The 4dδ level of ArH¹⁸⁺ at R = 0.4 bohr

An electron in ℝ³ has H = −½Δ − 18/r_A − 1/r_B in atomic units, with A and B fixed 0.4 apart. In ξ = (r_A+r_B)/0.4 and η = (r_B−r_A)/0.4, 4dδ has axial angular momentum m = 2, one node in ξ and no node in η. We enclose the 4dδ eigenvalue E.

Bounds are rounded outwards (lower ones down, upper ones up). Gaps and percentages come from the printed numbers, unless stated otherwise.

At R = 0 the level is the 4d state of charge 19, at −361/32. At large R, 4dδ becomes A's n = 4 parabolic state with n₁ = 1, n₂ = 0, at −81/8.

With E = −(25/2)p², 2r_Ar_B(H−E) splits into
X = −∂(ξ²−1)∂ + 4/(ξ²−1) + p²(ξ²−1) − 7.6ξ on ξ > 1 and Y = −∂(1−η²)∂ + 4/(1−η²) + p²(1−η²) − 6.8η on |η| < 1.
Let α be X's second eigenvalue, and β Y's lowest. Both grow with p, and they cancel at the p of 4dδ. So any p and λ with α ≥ λ ≥ −β prove E ≥ −(25/2)p², and the reverse inequalities prove the reverse.

For a lower bound take p = 0.945 and λ = −5.65, and put ν = 7.6/2p = 760/189 and x = 1.89(ξ−1). Expand in Laguerre functions, f = x e^(−x/2) Σ cₖLₖ⁽²⁾(x), whose squared norms go as the binomials C(k+2,2). X is the diagonal 3.78(k+3/2) − ν(ν−1) − 7.6, plus D†D with D = x d/dx + x/2 − 571/189, minus 3.78/(x+3.78). D†D is a sum of squares that link neighbouring k. The last term is −1 plus more squares, since f²x/(x+3.78) is the minimum of (f−d)² + xd²/3.78 over a second series d with coefficients dₖ. Dropping the squares that reach k ≥ 3 can only lower X + 5.65. It leaves a diagonal tail ≥ 1.91 and this form, exact in the proof and rounded here:
−9.429c₀² − 16.95c₁² − 11.21c₂² + (2.021c₀ + 3c₁)² + 3(1.021c₁ + 4c₂)² + (c₀ − d₀)² + 3(c₁ − d₁)² + 6(c₂ − d₂)² + 0.7937(d₀ − d₁)² + 3.175(d₁ − d₂)².
Gaussian elimination, here and below on the exact form, gives the pivots 1.79 (d₀), −4.90 (c₀), 6.66 (d₁), 3.79 (c₁), 6.91 (d₂), 3.17 (c₂). Each negative one counts an eigenvalue under λ, and with one negative pivot, α ≥ −5.65.

On series Σ (2l+1)uₗPₗ⁽²⁾(η) of associated Legendre functions, Y − 5.65 has the form Σ C(l+2,4)[(2l+1)(l²+l−12.45)uₗ² + 6.8(l+3)(uₗ−uₗ₊₁)² + 0.893025(l+3)(l+4)(uₗ−uₗ₊₂)²/(2l+3)]. Dropping the squares that reach l ≥ 6 leaves a tail ≥ 29.55 and this symmetric 4×4 band matrix:
l | diagonal | to l+1 | to l+2 | pivot
2 | 5.577 | −34 | −3.827 | 5.58
3 | 243.1 | −204 | −20.84 | 35.8
4 | 1941 | −714 | – | 496
5 | 7492 | – | – | 6034
With no negative pivot, β ≥ 5.65 and E ≥ −(25/2)(0.945)² ≥ −11.17.

For an upper bound keep every square, but set the coefficients with k ≥ 3 or l ≥ 6 to zero, which can only raise α and β. At p = 0.94, λ = −5.7 and ν = 190/47, X + 5.7 gives
−9.560c₀² − 17.40c₁² − 12.24c₂² + (2.043c₀ + 3c₁)² + 3(1.043c₁ + 4c₂)² + 6(0.04255c₂)² + (c₀ − d₀)² + 3(c₁ − d₁)² + 6(c₂ − d₂)² + 0.7979(d₀ − d₁)² + 3.191(d₁ − d₂)² + 7.979d₂²,
with pivots 1.80 (d₀), −4.94 (c₀), 6.68 (d₁), 3.57 (c₁), 14.8 (d₂), −2.09 (c₂), so α < −5.7. Y − 5.7 gives Σ C(l+2,4)[(2l+1)(l²+l−12.5)uₗ² + 6.8(l+3)(uₗ−uₗ₊₁)² + 0.8836(l+3)(l+4)(uₗ−uₗ₊₂)²/(2l+3)], which is about −192 at (u₂, u₃, u₄, u₅) = (50, 8, 1, 0). So β < 5.7 and E < −11.04.

Keeping N Laguerre and L Legendre terms, and tuning p, gives these bounds on E. The spreads are the distances between the two bounds on α, and on β, at the true p.
N | L | α spread | β spread | lower | upper | gap/(−E) | time
0 | 0 | – | – | −24.7 | none | – | 5 ms
3 | 2 | 0.0002 | 2 | −13.1 | −11.0 | 19% | 8 ms
3 | 4 | 0.0002 | 0.005 | −11.0922 | −11.0878 | 0.040% | 7 ms
3 | 6 | 0.0002 | 1×10⁻⁶ | −11.08806 | −11.08788 | 0.0016% | 10 ms
4 | 6 | 9×10⁻⁶ | 1×10⁻⁶ | −11.0879769 | −11.0879687 | 7.4×10⁻⁵% | 9 ms
5 | 8 | 8×10⁻⁷ | 7×10⁻¹¹ | −11.08797241 | −11.08797175 | 6.0×10⁻⁶% | 10 ms
The first row, with no squares, solves 10p + 3.8/p − 14.44/p² = 9.4. With long cuts but one whole group of squares omitted, the bound is −16.8 without 6.8(1−η) (52% too low), −14.9 without D†D (34% too low), −11.69 without p²(1−η²) (5.4% too low) and −11.45 without the differences of the dₖ (3.3% too low).

Uncertified, the eigenfunctions of X and Y for 4dδ have ⟨ξ⟩ = 3.459, ⟨ξ²⟩ = 16.34, ⟨η⟩ = 0.295 and ⟨η²⟩ = 0.202. So ⟨1/r_A⟩ = 5(3.459 + 0.295)/(16.34 − 0.202) = 1.16, ⟨1/r_B⟩ = 5(3.459 − 0.295)/(16.34 − 0.202) = 0.980. Their unrounded values give ⟨−½Δ⟩ = 10.8 and, by the virial theorem, dE/dR = 0.65.

Going through the united atom's n = 4 shell, cuts that reach a gap of 0.01% before rounding give:
level | ξ, η nodes | p | N | L | E
4sσ | 3, 0 | 0.93 | 6 | 6 | [−10.856, −10.855]
4pσ | 2, 1 | 0.94 | 4 | 7 | [−11.149, −11.148]
4pπ | 2, 0 | 0.94 | 6 | 5 | [−10.969, −10.968]
4dσ | 1, 2 | 0.96 | 4 | 7 | [−11.595, −11.593]
4dπ | 1, 1 | 0.95 | 4 | 6 | [−11.258, −11.256]
4dδ | 1, 0 | 0.94 | 3 | 5 | [−11.089, −11.087]
4fσ | 0, 3 | 0.96 | 4 | 8 | [−11.402, −11.401]
4fπ | 0, 2 | 0.95 | 4 | 7 | [−11.351, −11.350]
4fδ | 0, 1 | 0.95 | 3 | 6 | [−11.264, −11.262]
4fφ | 0, 0 | 0.95 | 3 | 5 | [−11.173, −11.172]
This proves 4dσ < 4fσ < 4fπ < 4fδ < 4dπ < 4fφ < 4pσ < 4dδ < 4pπ < 4sσ.